Raising a 2-RDM bound without knowing the answer: 8 electrons in 8 orbitals of Ti(NH₃)(CH₂)₂

Ti(NH₃)(CH₂)₂, trigonal planar at the metal. Bond lengths in Å: Ti–C6, Ti–C9 1.89; C9–H10, C9–H11 1.09. We keep 8 electrons in 8 localized RHF/def2-SVP orbitals, and freeze the other 40. Filled in the mean field: 1 = σ(C9–H10), 2 = σ(C9–H11), 3 = π(Ti–C6), 4 = π(Ti–C9). Empty: 5 = σ*(C6–Ti–C9), 6 = σ*′(C6–Ti–C9), 7 = σ*(C9–H11), 8 = σ*(C9–H10).

H = Σ h_pq E_pq + ½ Σ (pq|rs)(E_pq E_rs − δ_qr E_ps), where E_pq = a_p†a_q + b_p†b_q, and a and b annihilate up and down electrons. Our bounds are for this finite model, defined by these rounded integrals, with h_pq = h_qp, (pq|rs) = (qp|rs) = (rs|pq) and all others zero. Repulsion integrals under 15 were replaced by their mean field. All energies are in millihartree.
h11 = −3076, h22 = −3076, h33 = −1747, h44 = −2520, h55 = −2100, h66 = −1950, h77 = −2259, h88 = −2259, h12 = −148, h13 = −5, h14 = 3, h15 = −46, h17 = −59, h18 = −337, h23 = −5, h24 = 3, h25 = −46, h27 = −337, h28 = −59, h34 = −18, h35 = −136, h36 = 46, h45 = −236, h46 = −200, h56 = −100, h57 = −20, h58 = −20, h78 = −23
(11|11) = 674, (11|22) = 387, (11|33) = 163, (11|44) = 367, (11|55) = 276, (11|66) = 260, (11|77) = 408, (11|88) = 628, (22|22) = 674, (22|33) = 163, (22|44) = 367, (22|55) = 276, (22|66) = 260, (22|77) = 628, (22|88) = 408, (33|33) = 401, (33|44) = 223, (33|55) = 342, (33|66) = 339, (33|77) = 162, (33|88) = 162, (44|44) = 401, (44|55) = 342, (44|66) = 339, (44|77) = 370, (44|88) = 370, (55|55) = 433, (55|66) = 415, (55|77) = 280, (55|88) = 280, (66|66) = 448, (66|77) = 264, (66|88) = 264, (77|77) = 639, (77|88) = 428, (88|88) = 639
(12|12) = 15, (14|14) = 22, (17|17) = 20, (18|18) = 149, (24|24) = 22, (27|27) = 149, (28|28) = 20, (35|35) = 59, (36|36) = 45, (45|45) = 59, (46|46) = 45, (78|78) = 22
(11|12) = 19, (11|15) = 15, (11|25) = 16, (11|27) = 91, (11|28) = 29, (11|35) = 20, (11|45) = 73, (11|46) = 62, (11|56) = 25, (11|57) = 20, (11|67) = −15, (22|12) = 19, (22|15) = 16, (22|17) = 30, (22|18) = 91, (22|25) = 15, (22|35) = 20, (22|45) = 73, (22|46) = 62, (22|56) = 25, (22|58) = 20, (22|68) = −16, (33|18) = 15, (33|27) = 15, (33|35) = −26, (33|36) = 18, (33|45) = −41, (33|46) = −32, (33|56) = −22, (44|18) = 70, (44|27) = 70, (44|35) = 41, (44|36) = −32, (44|45) = 26, (44|46) = 18, (44|56) = 22, (55|18) = 51, (55|27) = 51, (55|35) = 34, (55|36) = −32, (55|45) = −34, (55|46) = −32, (66|18) = 46, (66|27) = 46, (66|35) = 49, (66|36) = −43, (66|45) = −49, (66|46) = −43, (77|12) = 15, (77|17) = 23, (77|18) = 101, (77|25) = 15, (77|35) = 20, (77|45) = 75, (77|46) = 64, (77|56) = 24, (77|58) = 17, (88|12) = 15, (88|15) = 15, (88|27) = 101, (88|28) = 23, (88|35) = 20, (88|45) = 75, (88|46) = 64, (88|56) = 24, (88|57) = 17
(12|17) = 15, (12|28) = 15, (17|78) = 18, (18|27) = 38, (18|45) = 23, (18|46) = 20, (27|45) = 23, (27|46) = 20, (28|78) = 18, (35|36) = −44, (35|45) = −20, (35|46) = −16, (36|45) = 16, (36|46) = 16, (45|46) = 44

We want a good lower bound on the energy E of the lowest singlet, and will compare with a trial state only at the end. The variational 2-RDM (two-electron reduced density matrix) lower bound, or bootstrap, is a semidefinite program. Its unknowns are the one- and two-body moments (expectation values), and it minimizes ⟨H⟩ under conditions that the true state meets. The moments that it finds, the minimizer, need not be those of any state. They can be taken real, and averaged over spin rotations. We start with the sum rules ⟨N⟩ = 8, ⟨E_pq N⟩ = 8⟨E_pq⟩ and ⟨S²⟩ = 0, and with ⟨O†O⟩ ≥ 0 for every O that removes two electrons (the P condition), adds two (Q) or moves one (G). At each step we try further conditions, going on to larger ones, up to a limit, if none gains much. We shortlist them by their results, and from that list keep the cheapest that gains at least two thirds as much as the best.

For orbital 1, say, n1 = E11, m1 = 2 − n1, S1 is its spin, and z1, s1 and d1 project on zero, single and double occupation. Numbers are computed in floating point unless they are called proved. Proved bounds are rounded outwards. Unproved energies and gains can be off by 1 in their last digit, as we round them so that they add up. Working uses the printed numbers, an expectation value given without working uses the unrounded moments, and a 0 may be a small number rounded.

Step 1. P, Q and G give −12194.447. We show a few of the moments, rounded, in units of 10⁻⁴.
moment | meaning | minimizer
n5 | electrons in σ*(C6–Ti–C9) | 724
m4 | holes in π(Ti–C9) | 566
m3 | holes in π(Ti–C6) | 535
m3n5 | holes in π(Ti–C6) times electrons in σ*(C6–Ti–C9) | 806
m4n5 | holes in π(Ti–C9) times electrons in σ*(C6–Ti–C9) | 755
m3n6 | holes in π(Ti–C6) times electrons in σ*′(C6–Ti–C9) | 454
S5·S6 | spin correlation of σ*(C6–Ti–C9) and σ*′(C6–Ti–C9) | −112
S3·S4 | spin correlation of π(Ti–C6) and π(Ti–C9) | −27
S4·S6 | spin correlation of π(Ti–C9) and σ*′(C6–Ti–C9) | −22
E54² | a pair from π(Ti–C9) to σ*(C6–Ti–C9) | −2127
E53² | a pair from π(Ti–C6) to σ*(C6–Ti–C9) | −2086
E72² | a pair from σ(C9–H11) to σ*(C9–H11) | −1764

Erdahl's T1 condition is ⟨O†O + OO†⟩ ≥ 0 for any sum O of products of three annihilators. The three-body terms cancel. T2 is like T1, but for products of a creator followed by two annihilators. The negative eigenvalues of the whole T1 matrix, over spin orbitals, add up to −2913 in those units, with most weight on products of the orbitals 356 (11%), 148 (7%), 247 (7%) and 456 (4%). Those of T2 add up to −11933, led by 4†35 (3%), 6†47 (2%), 4†36 (2%) and 6†48 (2%).

To find the numbered tests, we scan thousands of simple inequalities at the minimizer, and pick a few that it breaks, favouring short ones with a large estimated gain.

(1) This tests the amplitude for moving an electron from σ*(C6–Ti–C9) to σ*′(C6–Ti–C9) with the T2 operators u = E45a3, v = E46a3 and w = E54a3, writing (u,v) for ⟨u†v + vu†⟩.
(u,u) = ⟨m3 − ½ m3m4 − ½ m3n5 + ½ m4n5 − 2 S4·S5⟩ = 535 − ½(316) − ½(806) + ½(755) − 2(−20) = 391.5
(v,v) = ⟨m3 − ½ m3m4 − ½ m3n6 + ½ m4n6 − 2 S4·S6⟩ = 535 − ½(316) − ½(454) + ½(412) − 2(−22) = 400
(w,w) = ⟨2 − m3 − m4 − n5 + ½ m3m4 + ½ m3n5 + ½ m4n5 − 2 S4·S5⟩ = 20000 − 535 − 566 − 724 + ½(316) + ½(806) + ½(755) − 2(−20) = 19153.5
(u,v) = ⟨−½ E65m3 + E64E45⟩ = −½(−342) + 292 = 463
(u,w) = ⟨E54²⟩ = −2127
(v,w) = ⟨E54E64⟩ = −1193
For O = 18u − 14v + w, (O,O) = 324(391.5) + 196(400) + 19153.5 − 504(463) + 36(−2127) − 28(−1193) = −52120.5, which is impossible.

(2) The spin of π(Ti–C9) can couple to σ(C9–H10) only while that holds one electron, and S1·S4 is −¾ in a singlet and ¼ in a triplet. So S1·S4 ≤ ¼ s1.
⟨¼ s1 − S1·S4⟩ = ¼(25) − 18 = −11.75, which is impossible.

(3) An odd number of electrons in π(Ti–C6), σ*(C6–Ti–C9) and σ*′(C6–Ti–C9) leaves a net spin. With Y = m3 − n5 − n6 + 1 and T = S3 + S5 + S6, Y + 2Tz is odd, so its square is at least 1, and averaging over rotations gives 3Y² + 4T² ≥ 3.
⟨Y²⟩ = ⟨1 + 3 m3 − n5 − n6 + 2 z3 + 2 d5 + 2 d6 − 2 m3n5 − 2 m3n6 + 2 n5n6⟩ = 10000 + 3(535) − 724 − 385 + 2(236) + 2(262) + 2(99) − 2(806) − 2(454) + 2(193) = 9556
⟨T²⟩ = ⟨¾ s3 + ¾ s5 + ¾ s6 + 2 S3·S5 + 2 S3·S6 + 2 S5·S6⟩ = ¾(62) + ¾(199) + ¾(186) + 2(−7) + 2(−10) + 2(−112) ≈ 77
⟨3Y² + 4T² − 3⟩ = 3(9556) + 4(77) − 30000 = −1024, which is impossible.

Braces limit O to some orbitals. Three sets in braces give the orbitals for each of O's three factors. Doublet or quartet limits O to that spin. We can ask that a few orbitals have a positive reduced density matrix, with only the electron numbers and spins that the other orbitals can complete. Its higher moments are new unknowns, shared with any other condition on those orbitals.
A condition's cost is its number of Lagrange multipliers: one for an equation or inequality, and r(r + 1)/2 for each spin block with r rows, which makes 6304 for P, Q and G. Its least eigenvalue is that of its matrix at the current minimizer, in the moments' units, with a row for each distinct product of operators. Its gain is the rise in the bound when we add it and solve again. A density matrix has a row for each allowed state. Higher moments are chosen to make the least eigenvalue as large as possible, even where kept conditions share them.
To search for good orbitals for a type of condition, we estimate the gains of many choices, solve with up to three of the most promising, and list the best. Other candidates may just take the orbitals of a numbered test. In all we solve with 13 conditions, and list 10.
condition | cost | least eigenvalue | gain
(2) alone | 1 | – | 0.021
(1) with any coefficients | 6 | −101 | 0.313
(3) for every choice of orbitals | 56 | – | 1.015
(2) for every choice of orbitals | 56 | – | 0.071
T2 on {4,5}†{3}{4,5,6} | 99 | −54 | 1.007
density matrix of {2,7,8} | 105 | −1.8 | 0.326
T1 on {3,4,5,6} | 220 | −65 | 1.513
density matrices of {1,2,4}, {1,7,8} and {2,7,8} | 315 | −2.4 | 0.628
quartet T1 on {1,3,4,5,6,7,8} | 630 | −44 | 1.278
T2 on {3,4,5}†{3,6}{3,4,5} | 681 | −63 | 1.191
We keep (3) for every choice of orbitals, and the bound rises to −12193.432.

Step 2. From here on we mostly pick moments that have changed a lot, or that a test below depends on.
moment | meaning | last minimizer | minimizer
m2 | holes in σ(C9–H11) | 190 | 187
m4 | holes in π(Ti–C9) | 566 | 511
m1m4 | holes in σ(C9–H10) times holes in π(Ti–C9) | 146 | 240
m3m4 | holes in π(Ti–C6) times holes in π(Ti–C9) | 316 | 158
E53E63 | electrons from π(Ti–C6) to σ*(C6–Ti–C9) and from π(Ti–C6) to σ*′(C6–Ti–C9) | 1205 | 1253

The negative eigenvalues of T1 add up to −2507, led by 256 (4%), 156 (4%), 148 (4%) and 247 (4%). Those of T2 add up to −12145, led by 6†47 (2%), 6†48 (2%), 5†48 (2%) and 5†47 (2%).

(4) W = S2·S7 − S2·S4 vanishes unless σ(C9–H11) has an unpaired electron. If only orbital 7 has one too, W ≥ −¾, and if only 4 has, W ≥ −¼. If both have, W is 0 in the quartet and ±½√3 in the doublets. So, rounding down, W ≥ −⅞ s2.
⟨⅞ s2 + S2·S7 − S2·S4⟩ = ⅞(23) + (−16) − 18 ≈ −13.9, which is impossible.

(5) An odd number of electrons in π(Ti–C6), σ*(C6–Ti–C9) and σ*′(C6–Ti–C9) leaves a net spin. With Y = m3 − n5 − n6 + 1 and T = S3 + 2 S4 + S5 + S6, Y + 2Tz is odd, so 3Y² + 4T² ≥ 3.
⟨Y²⟩ = ⟨1 + 3 m3 − n5 − n6 + 2 z3 + 2 d5 + 2 d6 − 2 m3n5 − 2 m3n6 + 2 n5n6⟩ = 10000 + 3(542) − 681 − 367 + 2(232) + 2(241) + 2(91) − 2(743) − 2(416) + 2(224) = 9836
⟨T²⟩ = ⟨¾ s3 + 3 s4 + ¾ s5 + ¾ s6 + 4 S3·S4 + 2 S3·S5 + 2 S3·S6 + 4 S4·S5 + 4 S4·S6 + 2 S5·S6⟩ = ¾(78) + 3(94) + ¾(199) + ¾(184) + 4(−37) + 2(−6) + 2(−6) + 4(−30) + 4(−23) + 2(−100) ≈ 44
⟨3Y² + 4T² − 3⟩ = 3(9836) + 4(44) − 30000 = −316, which is impossible.

The Brillouin conditions are ⟨[H, E_pq]⟩ = 0, which holds in any eigenstate.
We solve with 13 conditions, and list 9.
condition | cost | least eigenvalue | gain
(4) alone | 1 | – | 0.032
(5) alone | 1 | – | 0.179
Brillouin conditions | 28 | – | 0.005
density matrix of {1,2,8} | 105 | −1.4 | 0.437
T2 on {5,6}†{1,7}{2,8} | 172 | −16 | 0.247
T1 on {3,4,5,6} | 220 | −34 | 0.502
density matrices of {1,2,7}, {1,2,8}, {2,7,8} and {3,5,6} | 420 | −2.2 | 1.061
quartet T1 on {1,2,4,5,6,7,8} | 630 | −20 | 0.529
T1 on {1,2,5,7,8} | 875 | −19 | 0.816
We keep the density matrices of {1,2,7}, {1,2,8}, {2,7,8} and {3,5,6}, and the bound rises to −12192.371.

Step 3.
moment | meaning | last minimizer | minimizer
m1 | holes in σ(C9–H10) | 187 | 181
m1m2 | holes in σ(C9–H10) times holes in σ(C9–H11) | 112 | 36
S3·S4 | spin correlation of π(Ti–C6) and π(Ti–C9) | −37 | −16
S4·S8 | spin correlation of π(Ti–C9) and σ*(C9–H10) | −8 | −18
E53E64 | electrons from π(Ti–C6) to σ*(C6–Ti–C9) and from π(Ti–C9) to σ*′(C6–Ti–C9) | 844 | 919

The negative eigenvalues of T1 add up to −1750, led by 457 (5%), 236 (5%), 136 (5%) and 458 (5%). Those of T2 add up to −8629, led by 6†47 (3%), 6†48 (3%), 4†16 (2%) and 4†26 (2%).

(6) The spin of σ*(C9–H10) can't pair fully with σ(C9–H10) and π(Ti–C9) at once. They have spin j ≤ 1, and its product with a spin ½ is at least −(j + 1)/2. So S8·(S1 + S4) ≥ −s8.
⟨s8 + S1·S8 + S4·S8⟩ = 26 + (−18) + (−18) = −10, which is impossible.

(7) W = 2 S1·S8 − S1·S4 vanishes unless σ(C9–H10) has an unpaired electron. If only orbital 8 has one too, W ≥ −3/2, and if only 4 has, W ≥ −¼. If both have, W is ¼ in the quartet and −¼ ± ½√7 in the doublets. So, rounding down, W ≥ −(13/8) s1.
⟨(13/8) s1 + 2 S1·S8 − S1·S4⟩ = (13/8)(27) + 2(−18) − 20 ≈ −12.1, which is impossible.

T2′ extends T2 by letting each of its two squares add its own single annihilators, on any of the same orbitals, to O. The stability condition is ⟨[O†, [H, O]]⟩ ≥ 0 for every combination O of the E_pq, which keeps N and S and so can't lower the energy.
We solve with 17 conditions, and list 11.
condition | cost | least eigenvalue | gain
density matrix of {1,4,8} | 105 | −3.4 | 0.214
quartet T1 on {1,2,3,5,6,8} | 210 | −18 | 0.194
doublet T1 on {1,2}{1,4}{6,7,8} | 231 | −17 | 0.167
density matrices of {1,2,4}, {1,4,8} and {2,4,7} | 315 | −3.4 | 0.504
T1 on {1,4,5,6,8} | 875 | −39 | 0.173
T1 on {1,2,5,7,8} | 875 | −12 | 0.209
T2′ on {1,2}†{4,5,6}{1,4,5,6} | 898 | −30 | 0.164
density matrices of {1,2,4,8} and {3,4,5,6} | 1890 | −0.87 | 0.890
stability condition | 2080 | – | 0.000
T1 on {1,2,4,5,7,8} | 2695 | −19 | 0.361
T2′ on {1,2,4}†{1,4,5}{2,4,5,6} | 2863 | −35 | 0.222
We keep the density matrices of {1,2,4,8} and {3,4,5,6}, and the bound rises to −12191.481.

Step 4.
moment | meaning | last minimizer | minimizer
n5 | electrons in σ*(C6–Ti–C9) | 683 | 649
m1m4 | holes in σ(C9–H10) times holes in π(Ti–C9) | 248 | 60
m3n7 | holes in π(Ti–C6) times electrons in σ*(C9–H11) | 64 | 33
m4n8 | holes in π(Ti–C9) times electrons in σ*(C9–H10) | 255 | 57
E54E64 | electrons from π(Ti–C9) to σ*(C6–Ti–C9) and from π(Ti–C9) to σ*′(C6–Ti–C9) | −1162 | −1217

The negative eigenvalues of T1 add up to −1380, led by 447 (8%), 236 (8%), 457 (7%) and 256 (6%). Those of T2 add up to −6303, led by 6†47 (6%), 4†26 (5%), 5†47 (3%) and 4†25 (3%).

(8) This tests the amplitude for moving an electron from σ*(C6–Ti–C9) to σ*′(C6–Ti–C9) with the T2 operators u = E73a6, v = E76a3, w = E73a5 and x = E75a3.
(u,u) = ⟨n6 − ½ m3n6 + ½ m3n7 − ½ n6n7 − 2 S3·S7⟩ = 86
(v,v) = ⟨n6 − ½ m3n6 + ½ m3n7 − ½ n6n7 − 2 S6·S7⟩ = 85
(w,w) = ⟨n5 − ½ m3n5 + ½ m3n7 − ½ n5n7 − 2 S3·S7⟩ = 282
(x,x) = ⟨n5 − ½ m3n5 + ½ m3n7 − ½ n5n7 − 2 S5·S7⟩ = 263
(u,v) = ⟨−½ n6 + ¼ m3n6 − ¼ m3n7 + ¼ n6n7 − S3·S6 + S3·S7 + S6·S7⟩ = −30
(u,w) = ⟨E65 − ½ E65m3 − ½ E65n7⟩ = 150
(u,x) = ⟨−½ E65 + ½ E63E35 − ½ E75E67⟩ = −100
(v,w) = ⟨−½ E65 + ½ E63E35 − ½ E75E67⟩ = −100
(v,x) = ⟨E65 − ½ E65m3 + E75E67⟩ = 150
(w,x) = ⟨−½ n5 + ¼ m3n5 − ¼ m3n7 + ¼ n5n7 − S3·S5 + S3·S7 + S5·S7⟩ = −115
For O = 3u − 3v − 2w + 2x, (O,O) = 9(86) + 9(85) + 4(282) + 4(263) − 18(−30) − 12(150) + 12(−100) + 12(−100) − 12(150) − 8(−115) = −821, which is impossible.

We solve with 16 conditions, and list 11.
condition | cost | least eigenvalue | gain
(8) with any coefficients | 10 | −33 | 0.018
T2 on {7}†{3}{5,6} | 13 | −15 | 0.040
Brillouin conditions | 28 | – | 0.004
density matrices of {1,2,4}, {1,4,8} and {2,4,7} | 315 | −3.5 | 0.232
T1 on {2,4,5,6,7} | 875 | −60 | 0.183
stability condition | 2080 | – | 0.000
T2′ on {2,3,4,7}†{2,5,6}{4,5,6} | 2646 | −71 | 0.184
T2′ on {4,5,6,7} | 2928 | −70 | 0.161
T2 on {2,4,5,6,7}†{2,7}{2,4,5,6,7} | 3870 | −70 | 0.211
T1 on {1,2,4,5,6,7,8} | 6958 | −61 | 0.716
T2′ on {2,4,5,6,7}†{4,5,6}{2,4,5,6,7} | 7705 | −125 | 0.188
We keep T1 on {1,2,4,5,6,7,8}, and the bound rises to −12190.765.

Step 5.
moment | meaning | last minimizer | minimizer
m2n6 | holes in σ(C9–H11) times electrons in σ*′(C6–Ti–C9) | 219 | 55
m4n7 | holes in π(Ti–C9) times electrons in σ*(C9–H11) | 299 | 155
n6n7 | electrons in σ*′(C6–Ti–C9) times electrons in σ*(C9–H11) | 218 | 56
E53E64 | electrons from π(Ti–C6) to σ*(C6–Ti–C9) and from π(Ti–C9) to σ*′(C6–Ti–C9) | 818 | 828
E54E64 | electrons from π(Ti–C9) to σ*(C6–Ti–C9) and from π(Ti–C9) to σ*′(C6–Ti–C9) | −1217 | −1221

The negative eigenvalues of T1 add up to −251, led by 356 (8%), 345 (8%), 346 (7%) and 247 (5%). Those of T2 add up to −1202, led by 4†45 (3%), 7†27 (3%), 5†47 (2%) and 3†27 (2%).

We solve with 9 conditions, and list 6.
condition | cost | least eigenvalue | gain
density matrices of {1,2,4}, {1,4,8} and {2,4,7} | 315 | −1.2 | 0.084
density matrix of {2,4,5,7} | 945 | −0.38 | 0.101
doublet T1 on {3,4,5}{1,2,3,4,5}{4,5,6,7,8} | 3828 | −6.6 | 0.007
T2′ on {2,4,5,6,7}†{2,4}{2,3,4,5,6,7} | 7363 | −24 | 0.056
all of T1 | 15792 | −9.9 | 0.047
T2′ on {1,2,4,5,6,7}†{1,2,4}{3,4,5,6,7,8} | 30904 | −37 | 0.128
We keep the density matrix of {2,4,5,7}, and the bound rises to −12190.664.

We stop here, as the conditions' gains have become small next to their total so far.

How much is still missing? The bound has risen by 3.783, while the sum of T2's negative eigenvalues, in units of 10⁻⁴, has gone from −11933 to −809. But that sum can't see what T2 itself misses, so a small one doesn't mean a small gap. To know, we need an upper bound.
A configuration lists the number of electrons in each orbital. The upper bound comes from a trial state, here the lowest singlet eigenvector, at −12189.911. Its main configurations, with their weights rounded down, are 22220000 93.5%, 22022000 0.94%, 22202000 0.83%, 22021100 0.81%, 22201100 0.72%, 02220002 0.65%. So the gap was 4.536 and is now 0.753, with 83% of it closed.

These five additions cost 10269. Leaving out each addition in turn would lose 0.000, 0.018, 0.691, 0.532 and 0.101. So (3) for every choice of orbitals could now be dropped. For comparison, P, Q and G would leave 1.325 with all of T1 at a cost of 15792, or 0.078 with all of T2′ at a cost of 164856.

For the conditions that we kept, the Lagrange multipliers write H as a constant plus terms with nonnegative expectation values (a sum-of-squares certificate, too long to print). Rounding them and the trial state, checking in exact arithmetic and rounding the result outwards proves −12190.665 ≤ E ≤ −12189.911.
Evaluating the certificate in the trial state shows where the remaining gap is, rounded so as to add up: 0.008 in P, 0.049 in Q, 0.444 in G, 0.012 in the density matrices of {1,2,7}, {1,2,8}, {2,7,8} and {3,5,6}, 0.102 in the density matrices of {1,2,4,8} and {3,4,5,6}, 0.105 in T1 on {1,2,4,5,6,7,8} and 0.033 in the density matrix of {2,4,5,7}. The other condition has under 0.001.